Saturation field of competing exchange on the rhombohedral lattice, J = (0.5, −1)

Spins 1/2 sit on the infinite rhombohedral lattice (triangular layers in ABC stacking). Its 3D cell has one site (A), and A(1,−1,0) is A shifted by (1,−1,0) cells. Each cell's six bonds form two symmetry classes:
class 1, J₁ = 0.5: A–A(1,−1,0), A–A(1,0,1), A–A(0,1,1) (in a layer, making sheets)
class 2, J₂ = −1: A–A(1,0,0), A–A(0,1,0), A–A(0,0,1) (between layers, making a connected net)
H = Σ J Sᵢ·Sⱼ − h Σ Sᶻᵢ counts each bond once, with ħ = 1. Bound h*, the least h at which the fully polarized state is a ground state.

Bounds are rounded outwards (lower ones down, upper ones up), and a tiny safety margin can shift even round values. Gaps and percentages come from the printed bounds.

Let p₁, p₂ average the singlet projector Π = 1/4 − S·S by class, and n average ν = 1/2 − Sᶻ. A cell's energy exceeds the polarized state's by −1.5 p₁ + 3p₂ + hn. Since 0 ≤ Πᵢⱼ ≤ νᵢ + νⱼ, and the antiferromagnetic couplings sum to 3 at A, h* ≤ 3.

A magnon is one flipped spin in a Bloch wave.

This optimized state lies below the polarized one for h under its entry, by interval arithmetic.
state | h* ≥
one magnon, with Bloch phases (0°, 60°, 60°) per cell | 0.250
A search for compact bound states of two, three or four magnons found none that beats one magnon.

Spread the coefficients of −1.5 p₁ + 3p₂ + hn over a cluster to make an operator W, perhaps with added terms whose weights cancel over equivalent places. If W ≥ 0, then summing its symmetry copies shows that no state lies below the polarized one, so h* ≤ h. Here are six of 50 clusters tried with tuned weights, each the best trade-off of bound and simplicity in its size range, except III, picked as a weaker contrast:
I, a tetrahedron: A, A(1,0,0), A(0,1,0), A(0,0,−1)
II, a triangle with four of its 22 neighbours: A, A(1,0,0), A(0,0,−1), A(0,1,0), A(1,−1,−1), A(−1,1,0), A(0,1,1)
III, a tetrahedron with three of its 24 neighbours and one further site: A, A(1,0,0), A(0,1,0), A(0,0,−1), A(1,1,0), A(1,0,−1), A(0,1,−1), A(1,1,−1)
IV, a triangle with six of its 22 neighbours: A, A(1,0,0), A(0,0,−1), A(0,1,0), A(1,−1,−1), A(1,−1,0), A(0,−1,−1), A(1,0,1), A(−1,0,−1)
V, a class-1 triangle with nine of its 22 neighbours: A, A(1,−1,0), A(0,−1,−1), A(1,0,0), A(0,0,−1), A(1,−1,−1), A(1,0,1), A(−1,0,−1), A(1,−2,−1), A(0,1,0), A(2,−1,0), A(0,−1,−2)
VI, a triangle with eleven of its 22 neighbours: A, A(1,0,0), A(0,0,−1), A(0,1,0), A(1,−1,−1), A(1,0,−1), A(1,−1,0), A(0,−1,−1), A(1,0,1), A(−1,0,−1), A(−1,1,0), A(0,1,1), A(1,1,1), A(−1,1,−1)
The table has the best h at which a search by Newton's method certified each, to 0.001, with the number of free weights in brackets.
cluster | sites | equal weights | tuned weights | added pair terms | added three-site terms | gap relative to 0.250 | seconds
I | 4 | 1.001 | 0.584 (1) | none free | none free | 134% | 0.3
II | 7 | 1.940 | 0.527 (10) | 0.518 (24) | 0.514 (63) | 106% | 3
III | 8 | 1.033 | 0.584 (2) | 0.581 (4) | 0.551 (8) | 120% | 4
IV | 9 | 0.745 | 0.491 (15) | 0.485 (45) | not run | 94% | 7
V | 12 | 0.614 | 0.443 (3) | 0.440 (9) | not run | 76% | 11
VI | 14 | 1.061 | 0.440 (28) | not run | not run | 76% | 51

At h = 0.45, number the sites of V from 1 to 12 and share out these weights evenly:
Π, class 1, total −1.5: −0.55 over 1–2, 1–3, 2–3, 4–5, 4–6, 5–6; −0.95 over 1–7, 1–8, 2–7, 2–9, 3–8, 3–9, 4–10, 4–11, 5–10, 5–12, 6–11, 6–12
Π, class 2, total 3: 2.06 over 1–4, 1–5, 2–4, 2–6, 3–5, 3–6; 0.94 over 1–10, 2–11, 3–12, 4–7, 5–8, 6–9
ν, total 0.45: 0.22 over 1, 2, 3, 4, 5, 6; 0.23 over 7, 8, 9, 10, 11, 12
With 1 to 6 flipped spins, W's lowest levels are 0.0030, 0.0013, 0.0023, 0.0045, 0.021, 0.041, and no other sector of flipped spins goes below the least of them. Interval Cholesky factorization proves W ≥ 0.0012 outside the polarized state, where it vanishes, so h* ≤ 0.45. The table's 0.443 comes from a separate certificate at that h, with the weights tuned to seven decimals.

The best upper bound is the table's entry for V with added pair terms, whose certificate isn't printed. So 0.250 ≤ h* ≤ 0.440. Cluster V closes 93% of the distance from 3 to 0.250. No state tried beats the single magnon's 0.250, but the bounds leave room for one.